A particle in a floor plan of nine rectangles

· A B C
D E F G
H I · ·

The columns are 3, 4, 1 and 1 wide, and the rows, from the top, 2, 2 and 2 high. Bound the lowest eigenvalue λ of the continuum −∇² in the lettered region, with ψ = 0 on its walls. Which shared edges matter most to the lower bound?

Bounds are rounded outwards (lower ones down, upper ones up). Gaps and losses come from the printed bounds.

Enlarging the region lowers λ, so the enclosing 9×6 box gives λ ≥ π²(1/81 + 1/36) ≥ 0.3960. Rounding it into a disc of the same area 44 also lowers it (Faber–Krahn), so λ ≥ 2.4048²π/44 ≥ 0.4129. Along a wall-to-wall chord of length ℓ, the kinetic energy is at least π²/ℓ² per unit probability. Summed over the axis-parallel chords through a point, 1/ℓ² is 1/81 + 1/36 = 13/324 in E; 1/49 + 1/36 = 85/1764 in I; 1/36 + 1/36 = 1/18 in A; 1/81 + 1/16 = 97/1296 in D, F and G; 1/49 + 1/16 = 65/784 in H; 1/36 + 1/16 = 13/144 in B and C. So λ ≥ 13π²/324 ≥ 0.3960.

The inscribed 7×4 rectangle DEHI gives λ ≤ 65π²/784 ≤ 0.8183. A better trial state mixes the normalized ground states of three rectangles, each extended by zero: u₁ on DEHI (7×4, level 0.8183), u₂ on ABCEFG (6×4, level 0.8911) and u₃ on AEI (4×6, level 0.8911). Where they overlap, (∫uᵢuⱼ, ∫∇uᵢ·∇uⱼ) is (0.164, −0.106) for u₁u₂; (0.564, 0.269) for u₁u₃; (0.656, 0.360) for u₂u₃. These are rounded to the safe side, and ψ = 5u₁ + 4u₂ + 2u₃ has ∫ψ² ≥ 73.336 and ∫|∇ψ|² ≤ 45.1795, so λ ≤ 0.6161.

Hersch's method gives each shared edge its own number p, and adds p∫ψ² over that edge to the energy on one side and −p∫ψ² on the other, which changes nothing in total. Each rectangle then separates into intervals with these Robin coefficients at their ends (∞ at walls), and λ is at least the lowest rectangle's level. The table gives each interval's two coefficients and its ground state, with rounded constants and coordinates measured within the rectangle, and adds up the exact levels, each rounded down.

rectangle | x ends: ground state | y ends: ground state | level ≥
A | (∞, 0.46): sin(0.564x) | (−0.36, ∞): sin(0.446(2−y)) | 0.317 + 0.198 = 0.515
B | (−0.46, 1.01): sin(0.269(1−x) + 0.26) | (−0.16, ∞): sin(0.668(2−y)) | 0.072 + 0.445 = 0.517
C | (−1.01, ∞): sinh(0.173(1−x)) | (−0.07, ∞): sin(0.738(2−y)) | −0.031 + 0.544 = 0.513
D | (∞, −0.52): sinh(0.457x) | (0.11, ∞): sin(0.850(2−y)) | −0.209 + 0.722 = 0.513
E | (0.52, 0.65): cos(0.454x − 0.85) | (0.33, 0.36): cos(0.556y − 0.54) | 0.205 + 0.308 = 0.513
F | (−0.65, 1.05): sinh(0.500(1−x) + 0.52) | (∞, 0.16): sin(0.876y) | −0.250 + 0.766 = 0.516
G | (−1.05, ∞): sinh(0.389(1−x)) | (∞, 0.07): sin(0.828y) | −0.152 + 0.684 = 0.532
H | (∞, −0.32): sin(0.115x) | (∞, −0.11): sin(0.708y) | 0.013 + 0.501 = 0.514
I | (0.32, ∞): sin(0.529(4−x)) | (∞, −0.33): sin(0.488y) | 0.279 + 0.238 = 0.517

Hence λ ≥ 0.513, set by C, D and E. Subdividing tightens this. Each row below uses the optimal p on its grid for the lower bound, and Rayleigh–Ritz with piecewise biquadratic functions for the upper one. Graded parts grow as 1:3:5:… from both ends.

parts per side | numbers p | functions | lower | upper | gap/upper | time
1 | 11 | 23 | 0.515 | 0.579 | 11% | 8 ms
2 equal | 58 | 117 | 0.538 | 0.572 | 5.9% | 10 ms
4 equal | 260 | 521 | 0.552 | 0.569 | 3.0% | 40 ms
8 equal | 1096 | 2193 | 0.5598 | 0.5670 | 1.3% | 0.1 s
8 graded | 1096 | 2193 | 0.5625 | 0.5663 | 0.67% | 0.1 s
16 graded | 4496 | 8993 | 0.5650 | 0.5662 | 0.21% | 0.6 s

The certificate's 0.513 closes 65% of the gap between Faber–Krahn's 0.4129 and the upper bound 0.5662.

The undivided rectangles give 0.5155 with optimal p. Here one edge at a time is held at p = 0, a plain Neumann cut, and the others are re-optimized.

edge | size of its best p | λ ≥ | loss
A–E | 0.36 | 0.4113 | 0.1042
E–I | 0.33 | 0.4172 | 0.0983
E–F | 0.65 | 0.4514 | 0.0641
D–E | 0.52 | 0.4575 | 0.0580
F–G | 1.06 | 0.4935 | 0.0220
A–B | 0.46 | 0.4961 | 0.0194
B–C | 1.01 | 0.4977 | 0.0178
H–I | 0.32 | 0.5019 | 0.0136
D–H | 0.11 | 0.5132 | 0.0023
B–F | 0.16 | 0.5142 | 0.0013
C–G | 0.07 | 0.5154 | 0.0001

The largest p, 1.06 at F–G, isn't the most needed: its two rectangles hold 2.9% of the best trial state, and those of A–E hold 68%.